Grand potential of free fermions on the diamond lattice with two types of bond at T = 1

The infinite diamond lattice has sites A and B in each cell (r₁,r₂,r₃). With a bare letter meaning cell 0, the bonds of type 1 are the translates of A–B, A–B(−1,0,0) and A–B(0,−1,0); those of type 2 are the translates of A–B(0,0,−1). Spinless fermions hop with the one-particle matrix h, whose elements are −2 on type 1 and −1 on type 2, with site energies 2 measured from the chemical potential. With Boltzmann's constant 1, bound W = 1 − T ln 2 − Ω, where Ω is the grand potential per site.

Bounds are rounded outwards (lower ones down, upper ones up), and the gaps between them come from the printed numbers.

Over h's eigenvalues ε, Ω = ⟨ε⟩/2 − T⟨ln 2cosh(ε/2T)⟩. So W is the mean of g(x) = ln cosh((1/2)√x) over the spectrum of x = h². As a sum of T ln(1 + x/ν²) over Matsubara frequencies ν, g has derivatives of alternating sign. The largest absolute row sum of h is 9, so x ≤ 81.

Summing the squares in a row of hᵏ gives the diagonal of h²ᵏ.
h²: 4×2² + 1² = 17; h⁴: 17² + 3×8² + 7×4² + 6×2² = 617; h⁶: 86² + 3×68² + 37² + 6×24² + 3×16² + 6×12² + 15×8² + 3×4² + 3×2² = 28745; h⁸: 617² + 3×416² + 6×240² + 232² + 6×132² + 3×128² + 15×64² + 15×32² + 21×16² + 6×8² + 6×4² = 1535633.

For k = 0, 1, …, the moments mₖ = ⟨xᵏ⟩ begin 1, 17, 617, 28745, 1535633, 89308097, 5499340025, 352786002425. The means of (81 − x)xᵏ begin 64, 760, 21232, 792712, 35078176, 1734615832.

A Gauss, Radau or Lobatto rule replaces the spectrum by a few weighted nodes with the same moments up to order K, fixing none, one or both ends of x's range as nodes. The others are the roots of a polynomial that is orthogonal under the weight which vanishes at those ends. The rule integrates a Hermite interpolant of g, whose remainder has one sign, so rules with a node at 0 give lower bounds and the others upper bounds.
K = 1: Lobatto gives (64/81) g(0) + (17/81) g(81), so W ≥ 0.798.
   Gauss gives g(17), so W ≤ 1.385.
K = 2: Radau gives (328/617) g(0) + (289/617) g(617/17), so W ≥ 1.087.
   Radau gives (512/553) g(95/8) + (41/553) g(81) ≈ 0.983 + 0.282, so W ≤ 1.265.
K = 3: Lobatto gives 0.4543 g(0) + 0.51268 g(2654/95) + 0.03305 g(81) ≈ 0 + 1.0021 + 0.1258, so W ≥ 1.127.
   Gauss, from the roots of 41x² − 2282x + 13497, gives 0.7566 g(6.728) + 0.2434 g(48.93) ≈ 0.5113 + 0.6828, so W ≤ 1.195.
K = 4: Radau, from the roots of 4499x² − 348754x + 5050439, gives 0.3757 g(0) + 0.4968 g(19.27) + 0.1275 g(58.24) ≈ 0 + 0.752 + 0.398, so W ≥ 1.150.
   Radau, from the roots of 4069x² − 180194x + 789913, gives 0.6717 g(4.933) + 0.3099 g(39.35) + 0.01840 g(81) ≈ 0.350 + 0.758 + 0.070, so W ≤ 1.178.
K = 5: Lobatto, from the roots of 789913x² − 51190378x + 606184989, gives 0.33935 g(0) + 0.47155 g(15.59) + 0.17837 g(49.21) + 0.010725 g(81) ≈ 0 + 0.613 + 0.502 + 0.041, so W ≥ 1.156.
   Gauss, from the roots of 59297x³ − 5680091x² + 126870975x − 356682693, gives 0.5704 g(3.275) + 0.35098 g(28.845) + 0.07865 g(63.67) ≈ 0.2072 + 0.7009 + 0.2593, so W ≤ 1.168.

Gaps are relative to the last row's midpoint, W ≈ 1.16, and some odd K are skipped.
K | W ≥ | W ≤ | gap/W
6 | 1.1594 | 1.1644 | 0.43%
7 | 1.1605 | 1.1627 | 0.19%
8 | 1.16115 | 1.16213 | 0.084%
10 | 1.16151 | 1.16173 | 0.019%
12 | 1.161596 | 1.161641 | 0.0039%
14 | 1.1616142 | 1.1616240 | 0.00084%
These rules and 14 exact moments took 0.2 s. The high-temperature series begins with about 2.1250 − 3.2135 + 9.9809 − 40.467 ≈ −31.57, with growing terms. At K = 8, knowing only x ≤ 162 gives W ≤ 1.16244, and having no ceiling W ≤ 1.16267, which multiply the gap by 1.3 and 1.6.

The derivatives of ½√x tanh(√x/2T) and of √x alternate too. At K = 14, the first gives the energy −0.59233 ≤ ⟨H − μN⟩ ≤ −0.59222 per site, hence for the entropy s = (⟨H − μN⟩ − Ω)/T, 0.26243 ≤ s ≤ 0.26256. The second gives −0.721 ≤ Ω ≤ −0.684 at T = 0.